Closed-form bounds for a benzenoid C₃₄H₂₀ hydrocarbon of eight rings in the Hubbard model

The molecule is C₃₄H₂₀, with the SMILES c1ccc2c(c1)ccc1cc3cc4cc5cc6ccc7ccccc7c6cc5cc4cc3cc12. Its 34 carbons, numbered in that order, have one π orbital each, and the 41 bonds are 1–2–3–4–5–6, 7–8–…–34, 1–6, 4–34, 5–7, 9–34, 11–32, 13–30, 15–28, 17–26 and 20–25. The Hamiltonian is H = −t Σ hᵢⱼ + U Σ nᵢ↑nᵢ↓, where hᵢⱼ = Σσ (c†ᵢσ cⱼσ + h.c.) hops along a bond. Here t = 1 and U = 3, so energies are in units of t.

We bracket E₀, the lowest energy of this finite lattice model with 34 π electrons, from the bond graph and its spectrum. Working figures are rounded, while bounds come from interval arithmetic.

Bounds are rounded outwards (lower ones down, upper ones up), and working figures to the nearest. Gaps and percentages come from the printed bounds.

The graph is bipartite, with the 17 atoms 1, 3, 5, 8, 10, 12, 14, 16, 18, 20, 22, 24, 26, 28, 30, 32 and 34 on one sublattice and 17 on the other, so by Lieb's theorem the ground state has spin 0. Its adjacency matrix A has no zero eigenvalues, and the eigenvalues are ±x, where y = x² solves y¹⁷ − 41y¹⁶ + 758y¹⁵ − … − 576 = 0. So x = 2.54282, 2.46465, 2.30371, 2.07787, 1.83989, 1.63427, 1.53919, 1.41421 (twice), 1.23541, 1.22588, 1.07440, 0.92468, 0.72950, 0.71637, 0.53235 and 0.20648. Dropping the repulsion gives E₀ ≥ −2Σx ≥ −47.752.

Langer and Mattis's bound splits H − 25.5 by spin, into two copies of Tσ + 0.75Σsᵢ(nᵢσ − ½), where Tσ is one spin's hopping and sᵢ = 2nᵢ,−σ − 1 = ±1 is conserved. With s the diagonal matrix of those signs, each is at least −½tr√(A² + 0.5625 − 0.75(As + sA)). Changing sign on one sublattice reverses only the last term, so by concavity it can be dropped:
E₀ ≥ 25.5 − tr√(A² + 0.5625) ≈ 25.5 − 2(2.6511 + 2.5762 + 2.4227 + 2.2091 + 1.9869 + 1.7981 + 1.7122 + 2×1.6008 + 1.4452 + 1.4371 + 1.3103 + 1.1906 + 1.0463 + 1.0372 + 0.9197 + 0.7779) = −29.9444, and the certified bound is E₀ ≥ −29.945.

Counting closed walks avoids the eigenvalues. From tr A² = 82, Jensen's inequality gives E₀ ≥ 25.5 − 34√(41/17 + 0.5625) ≥ −33.137. The graph has 41 bonds, 62 two-bond paths, 92 three-bond paths, 14 three-armed stars and eight 6-cycles, so tr A⁴ = 2×41 + 4×62 = 330 and tr A⁶ = 2×41 + 12×62 + 6×92 + 12×14 + 12×8 = 1642. The Gauss rule with these moments of y = x² has nodes at the roots of 281y² − 1798y + 1609, 1.07574 and 5.32284, with weights 23.30449 and 10.69551. It can only overestimate √(y + 0.5625), whose fourth derivative is negative, so E₀ ≥ −30.276, which recovers 90% of the 3.192 that Jensen lost.

For upper bounds, let the two spins fill the negative levels of −A with opposite staggered potentials ±Δ. At Δ = 0.8, with ω = √(x² + Δ²), each eigenvalue ±x contributes −x²/ω to the hopping energy and Δ/ω to the total staggered moment.

x | eigenvalues | ω | x²/ω | Δ/ω
2.54282 | 2 | 2.6657 | 2.4256 | 0.3001
2.46465 | 2 | 2.5912 | 2.3443 | 0.3087
2.30371 | 2 | 2.4387 | 2.1762 | 0.3280
2.07787 | 2 | 2.2266 | 1.9391 | 0.3593
1.83989 | 2 | 2.0063 | 1.6873 | 0.3987
1.63427 | 2 | 1.8196 | 1.4678 | 0.4397
1.53919 | 2 | 1.7347 | 1.3657 | 0.4612
1.41421 | 4 | 1.6248 | 1.2309 | 0.4924
1.23541 | 2 | 1.4718 | 1.0370 | 0.5436
1.22588 | 2 | 1.4638 | 1.0266 | 0.5465
1.07440 | 2 | 1.3395 | 0.8618 | 0.5972
0.92468 | 2 | 1.2227 | 0.6993 | 0.6543
0.72950 | 2 | 1.0827 | 0.4915 | 0.7389
0.71637 | 2 | 1.0739 | 0.4779 | 0.7449
0.53235 | 2 | 0.9609 | 0.2949 | 0.8326
0.20648 | 2 | 0.8262 | 0.0516 | 0.9683

The hopping energy is −41.6168, and the moment per atom is m = 0.54158. Each atom's double occupancy is (1 − mᵢ²)/4, and uneven moments only lower the total, so this spin-density wave's repulsion is at most 25.5(1 − m²) ≈ 18.0206, and E₀ ≤ −23.596. A self-consistent unrestricted determinant reaches −23.687, with |n↑ − n↓| = 0.63 (10, 12, 14, 16, 29, 31), 0.62 (27, 33), 0.60 (7, 8, 18, 19), 0.59 (6, 21), 0.58 (3, 24), 0.57 (1, 2, 22, 23), 0.48 (26, 34), 0.47 (4, 9, 11, 13, 15, 17, 25, 28, 30, 32) and 0.46 (5, 20) on the atoms in brackets.

The free determinant Φ can also be mixed with Σ(nᵢ↑ − ½)(nᵢ↓ − ½)Φ. Φ's bond orders pᵢⱼ = (sign A)ᵢⱼ are 0.631 (1–2), 0.697 (1–6), 0.692 (2–3), 0.600 (3–4), 0.547 (4–5), 0.442 (4–34), 0.584 (5–6), 0.488 (5–7), 0.786 (7–8), 0.491 (8–9), 0.643 (9–10), 0.483 (9–34), 0.564 (10–11), 0.605 (11–12), 0.456 (11–32), 0.588 (12–13), 0.449 (13–30), 0.663 (26–27), 0.557 (27–28), 0.609 (28–29) and 0.587 (29–30) up to symmetry. Before rounding, they have Σp⁴ = 5.560 over all pairs and Σp³ = 8.643 over bonds. By Wick's theorem the new state has norm² v = (34 + 2×5.560)/16 = 2.820, and lies (47.752 + 2×8.643)/(4v) = 5.766 above Φ. This two-state mixture has about −22.252 + 2.883 − √(2.883² + 9v), and gives E₀ ≤ −25.173.

A product of singlets puts the six-electron ground state on the hexagons {1, 2, 3, 4, 5, 6}, {9, 10, 11, 32, 33, 34}, {13, 14, 15, 28, 29, 30} and {20, 21, 22, 23, 24, 25} (at most −4.4333 each) and the two-electron one on 7–8, 16–17, 18–19 and 26–27 (1.5 − √6.25 = −1.0000 each), and leaves one electron on each of atoms 12 and 31. The other 13 bonds average to zero, so E₀ ≤ −21.733.

With the two-state mixture, −29.945 ≤ E₀ ≤ −25.173, a gap of 19% of that state's binding energy from separate atoms. The ground state is also a trial state at any other U′, with energy E₀ + (U′ − 3)D, where D = Σ⟨nᵢ↑nᵢ↓⟩. Langer and Mattis's bound is −43.778 at U′ = 0.5 and −17.142 at U′ = 8, so (−17.142 + 25.173)/5 ≤ D ≤ (−25.173 + 43.778)/2.5. The mean double occupancy D/34 therefore lies between 0.047 and 0.219.